Ground-state bootstrap of a circuit of five Josephson junctions on three islands

Superconducting islands 1, 2 and 3 and the ground, 0, are joined by the junctions 1–2, 1–3 (flux phase π), 2–0, 2–3 (two pairs at a time, flux phase π) and 3–0 (area 0.5). A junction of the default area, 1, has capacitance C and Josephson energy 1, in units of e²/2C. H = 4nᵀc⁻¹n + V, where c is the capacitance matrix in units of C, nⱼ = −i ∂/∂φⱼ counts Cooper pairs, with no cut-off, and
  V = −cos φ₂ − 0.5 cos φ₃ + cos(φ₁ − φ₃) − cos(φ₁ − φ₂) + cos(2φ₂ − 2φ₃).
Bound the ground energy E₀ on both sides.

Bounds, including derived ones, are rounded outwards (lower ones down, upper ones up). Gaps and growth factors come from the printed numbers.

Here c = [2, −1, −1; −1, 3, −1; −1, −1, 2.5], so the charging energy is (52n₁² + 56n₁n₂ + 64n₁n₃ + 32n₂² + 48n₂n₃ + 40n₃²)/11. The ground state is invariant under (φ₁, φ₂, φ₃) → (−φ₁, −φ₂, −φ₃). For an angle θ, write i[H, θ] = 2κm with [θ, m] = i, and V′ = i[m, V]. The stationarity of m sin tθ is the recursion 2κt⟨m cos tθ m⟩ = ⟨V′ sin tθ⟩ − ½κt³⟨cos tθ⟩. For instance, at t = 1:
  θ = φ₁ − φ₃: κ = 28/11, m = (5n₁ + n₂ − 2n₃)/7, V′ = (sin φ₂ − sin φ₃ − 7 sin(φ₁ − φ₃) + 4 sin(φ₁ − φ₂) − 6 sin(2φ₂ − 2φ₃))/7
    ⟨m cos θ m⟩ = (−77 + 11⟨cos φ₁⟩ − 196⟨cos(φ₁ − φ₃)⟩ + 44⟨cos(φ₂ − φ₃)⟩ − 11⟨cos(φ₁ + φ₂ − φ₃)⟩ − 11⟨cos(φ₁ − 2φ₃)⟩ + 11⟨cos(φ₁ − φ₂ − φ₃)⟩ + 77⟨cos(2φ₁ − 2φ₃)⟩ − 44⟨cos(2φ₁ − φ₂ − φ₃)⟩ − 66⟨cos(φ₁ − 2φ₂ + φ₃)⟩ + 66⟨cos(φ₁ + 2φ₂ − 3φ₃)⟩)/784
  θ = φ₁ − φ₂: κ = 28/11, m = (6n₁ − n₂ + 2n₃)/7, V′ = (−sin φ₂ + sin φ₃ − 4 sin(φ₁ − φ₃) + 7 sin(φ₁ − φ₂) + 6 sin(2φ₂ − 2φ₃))/7
    ⟨m cos θ m⟩ = (77 + 11⟨cos φ₁⟩ − 196⟨cos(φ₁ − φ₂)⟩ − 44⟨cos(φ₂ − φ₃)⟩ − 11⟨cos(φ₁ − φ₂ + φ₃)⟩ + 11⟨cos(φ₁ − φ₂ − φ₃)⟩ − 11⟨cos(φ₁ − 2φ₂)⟩ + 44⟨cos(2φ₁ − φ₂ − φ₃)⟩ − 77⟨cos(2φ₁ − 2φ₂)⟩ − 66⟨cos(φ₁ + φ₂ − 2φ₃)⟩ + 66⟨cos(φ₁ − 3φ₂ + 2φ₃)⟩)/784

For a real periodic F, H is the local energy ε = (H exp F)/exp F plus a positive form in the operators ∂ⱼ − ∂ⱼF. Take
  F = 0.25 cos φ₂ + 0.1 cos φ₃ − 0.29 cos(φ₁ − φ₃) + 0.29 cos(φ₁ − φ₂) − 0.09 cos(2φ₂ − 2φ₃)
  ∂₁F = 0.29 sin(φ₁ − φ₃) − 0.29 sin(φ₁ − φ₂)
  ∂₂F = −0.25 sin φ₂ + 0.29 sin(φ₁ − φ₂) + 0.18 sin(2φ₂ − 2φ₃)
  ∂₃F = −0.1 sin φ₃ − 0.29 sin(φ₁ − φ₃) − 0.18 sin(2φ₂ − 2φ₃)
  ε = (−19718 − 290 cos φ₁ − 15000 cos φ₂ − 7500 cos φ₃ + 14400 cos(φ₁ − φ₃) − 14400 cos(φ₁ − φ₂) + 5000 cos 2φ₂ + 3000 cos(φ₂ + φ₃) + 3728 cos(φ₂ − φ₃) + 1000 cos 2φ₃ − 1450 cos(φ₁ + φ₂ − φ₃) − 1160 cos(φ₁ − 2φ₃) + 1160 cos(φ₁ − φ₂ + φ₃) + 290 cos(φ₁ − φ₂ − φ₃) + 1450 cos(φ₁ − 2φ₂) + 1440 cos(2φ₂ − φ₃) + 1800 cos(φ₂ − 2φ₃) + 5887 cos(2φ₁ − 2φ₃) − 6728 cos(2φ₁ − φ₂ − φ₃) + 5887 cos(2φ₁ − 2φ₂) + 3132 cos(φ₁ + φ₂ − 2φ₃) − 3132 cos(φ₁ − 2φ₂ + φ₃) + 11800 cos(2φ₂ − 2φ₃) − 1800 cos(3φ₂ − 2φ₃) − 1440 cos(2φ₂ − 3φ₃) + 3132 cos(φ₁ + 2φ₂ − 3φ₃) − 3132 cos(φ₁ − 3φ₂ + 2φ₃) + 1944 cos(4φ₂ − 4φ₃))/55000
A sum of squares proves ε ≥ −1.09, so E₀ ≥ −1.09.

At level L, an operator O combines products of up to L of V's exponentials, and of up to L − 1 with one nⱼ. Every state has ⟨O†O⟩ ≥ 0, and the ground state is stationary and has ⟨O†[H, O]⟩ ≥ 0 too. The least and greatest ⟨H⟩ that they allow bound E₀, by exactly checked semidefinite duals. The gap is from the lower bound to the best trial energy, relative to the energy gained from V, −E₀ ≈ 0.601.

L | operators | lower, from ⟨O†O⟩ alone | lower | upper | gap | seconds
1 | 14 | −1.075 | −0.760 | none | 0.26 | 0.1
2 | 88 | −0.616 | −0.6024 | 1.408 | 0.0022 | 38

Trial states give E₀ ≤ −0.201 (a product state) and E₀ ≤ −0.6011 (all |nⱼ| ≤ 9). The bootstrap's upper bound can't pass about 0.087, the ground energy with n shifted by (0, 0, 0.5), whose commutators are the same. With constraints left out at level 2:

restriction | lower | distance from the best trial energy grows by
⟨O†[H, O]⟩ ≥ 0 only at level 1, stationarity kept | −0.613 | ×9.2
no new operator uses φ₂ | −0.617 | ×12
no new operator uses φ₃ | −0.6066 | ×4.2

The constraints bound other means too. The last two columns are uncertified.

mean of | certified at level 2, with ⟨H⟩ ≤ the trial energy | an optimum of ⟨O†O⟩ ≥ 0 at level 1 | product state
cos(φ₁ − φ₂) | [0.321, 0.350] | 0.53 | 0.014
cos(φ₁ − φ₃) | [−0.350, −0.321] | −0.53 | 0.0052
cos φ₂ | [0.282, 0.306] | 0.35 | 0.32
cos(2φ₂ − 2φ₃) | [−0.1228, −0.1128] | −0.27 | 0.00012

O = −0.4 sin φ₂ + 0.4 sin φ₃ − sin(φ₁ − φ₃) − sin(φ₁ − φ₂) has zero mean, ⟨O[H, O]⟩ ≤ 2.923 and ⟨O²⟩ ≥ 1.246, so E₁ − E₀ ≤ 2.346 (diagonalization gives 1.470). Second-order perturbation theory gives −0.6564, which is provably too low.